Ground-state bootstrap of two coupled Kerr oscillators with one-photon driving

Bosonic modes a and b have, with no cut-off on the number of quanta,
  H = a†²a² − a†a + (a† + a) + b†²b² − b†b + (b† + b) − 2(a†b + b†a) − 0.5(a†b† + ab).
Bound its lowest eigenvalue E₀ on both sides.

Bounds, including derived ones, are rounded outwards (lower ones down, upper ones up). Widths and growth factors come from the printed numbers, and keep two significant digits.

Means are taken in a ground state, averaged over (a, b) → (b, a) and complex conjugation, so they are real. The equations of motion are
  [a, H] = 2a†a² − a − 0.5b† − 2b + 1
  [b, H] = 2b†b² − 0.5a† − 2a − b + 1
Stationarity, ⟨[O, H]⟩ = 0, gives
  O = a: 2⟨a†a²⟩ − ⟨a⟩ − 2.5⟨b⟩ + 1 = 0
  O = a²: 4⟨a†a³⟩ − 4⟨ab⟩ − ⟨b†a⟩ + 2⟨a⟩ = 0
  O = ab: 2⟨a†a²b⟩ + 2⟨b†ab²⟩ − 2⟨a²⟩ − 0.5⟨a†a⟩ − 2⟨ab⟩ − 2⟨b²⟩ − 0.5⟨b†b⟩ + ⟨a⟩ + ⟨b⟩ − 0.5 = 0
  O = b: 2⟨b†b²⟩ − 2.5⟨a⟩ − ⟨b⟩ + 1 = 0
No operator lowers the ground energy, so ⟨O†[H, O]⟩ ≥ 0:
  O = a: −2⟨a†²a²⟩ + ⟨a†a⟩ + 0.5⟨ab⟩ + 2⟨b†a⟩ − ⟨a⟩ ≥ 0
  O = a†: 2⟨a†²a²⟩ + 3⟨a†a⟩ − 0.5⟨ab⟩ − 2⟨b†a⟩ + ⟨a⟩ − 1 ≥ 0
  O = a†a: 0.5⟨ab⟩ + 2⟨b†a⟩ − ⟨a⟩ ≥ 0
  O = a†b: 2⟨a†²b†a²b⟩ − 2⟨a†b†²ab²⟩ + 0.5⟨a†a²b⟩ + 2⟨a†b†a²⟩ + 4⟨a†b†ab⟩ − 0.5⟨b†ab²⟩ − 2⟨b†²ab⟩ − 2⟨b†²b²⟩ − ⟨a†ab⟩ + ⟨b†ab⟩ + ⟨ab⟩ + 2⟨b†a⟩ − ⟨b⟩ ≥ 0

For a short certificate, H equals −13.37 + v†Gv, where the positive pivots of G's Gaussian elimination show that it is a sum of squares:
  v = (b†b, a†a, b, a, b†, a†, 1), G = [1, 0, −0.677, 0.133, 0.677, −0.133, −2.36; 0, 1, 0.133, −0.677, −0.133, 0.677, −2.36; −0.677, 0.133, 2.099, −1.7, 0, −0.25, 1.5; 0.133, −0.677, −1.7, 2.099, −0.25, 0, 1.5; 0.677, −0.133, 0, −0.25, 0.621, −0.3, −1.177; −0.133, 0.677, −0.25, 0, −0.3, 0.621, −1.177; −2.36, −2.36, 1.5, 1.5, −1.177, −1.177, 12.128], pivots ≈ 1.0, 1.0, 1.6, 0.20, 0.0041, 0.0041, 0.034
So E₀ ≥ −13.37.

By themselves, squares O†O with O above degree 2 add nothing, since their leading terms can't cancel. They count in the rows that impose both ⟨O†O⟩ ≥ 0 and ⟨O†[H, O]⟩ ≥ 0. The table has the least and greatest ⟨H⟩ that the constraints allow, for all O up to a degree, from exactly checked semidefinite duals. The width between them is relative to 1.48, the best upper bound's gain over the best coherent state, whose energy is about −11.677.

constraints | free moments | lower | upper | width | seconds
squares only | 21 | −13.1608 | none | — | 0.03
both, degree 2 | 29 | −13.1608 | −1.51 | 7.9 | 0.08
both, degree 3 | 66 | −13.1576276 | −12.97 | 0.13 | 0.6
both, degree 4 | 123 | −13.15762052 | −13.1576131 | 5.0×10⁻⁶ | 6
both, degree 5 | 204 | −13.15762052 | −13.15762051 | 6.8×10⁻⁹ | 55

A trial state with 30 oscillator states a mode gives E₀ ≤ −13.15762051. With constraints left out at degree 4, and a looser tolerance that alone can cost up to 2×10⁻⁸, each bound's distance from the opposite end of the best interval, [−13.15762052, −13.15762051], grows by the factor in brackets:

restriction | lower | upper
O above degree 2 only annihilates | −13.1589 (×1.3×10⁵) | −4.16 (×1.2×10⁶)
O above degree 2 has at most one creation operator | −13.1576229 (×240) | −12.84 (×43000)
no O above degree 2 mixes modes | −13.157665 (×4400) | −10.46 (×3.6×10⁵)
⟨O†[H, O]⟩ ≥ 0 only to degree 3, stationarity kept | −13.15762053 (×2.0) | −13.15738 (×32)
⟨O†O⟩ only to degree 3 | −13.15762080 (×29) | −13.1541 (×470)

With ⟨H⟩ at most the trial state's energy, the constraints bound other means, beside uncertified values.

mean of | certified at degree 4 | an optimum with squares only
a†a | [2.34989, 2.34990] | 2.35
a†²a² | [4.29471, 4.29472] | 4.29
a† + a | [−2.95814, −2.95813] | −2.96
a†² + a² | [3.64825, 3.64826] | 3.64
a†b + b†a | [4.51981, 4.51982] | 4.52
a†b† + ab | [4.18273, 4.18274] | 4.18
a†b†ab | [5.32361, 5.32362] | 5.33

The best coherent state, rounded to a = −1.4 and b = −1.4, gives E₀ ≤ −11.636. The ratio ⟨a†²a²⟩/⟨a†a⟩² is in [0.7777, 0.7778], so the number distribution is narrower than Poisson's. The variance of a + a† is in [0.5974, 0.5976], below the vacuum's 1. The covariance of a†a and b†b is negative, in [−0.19843, −0.19836].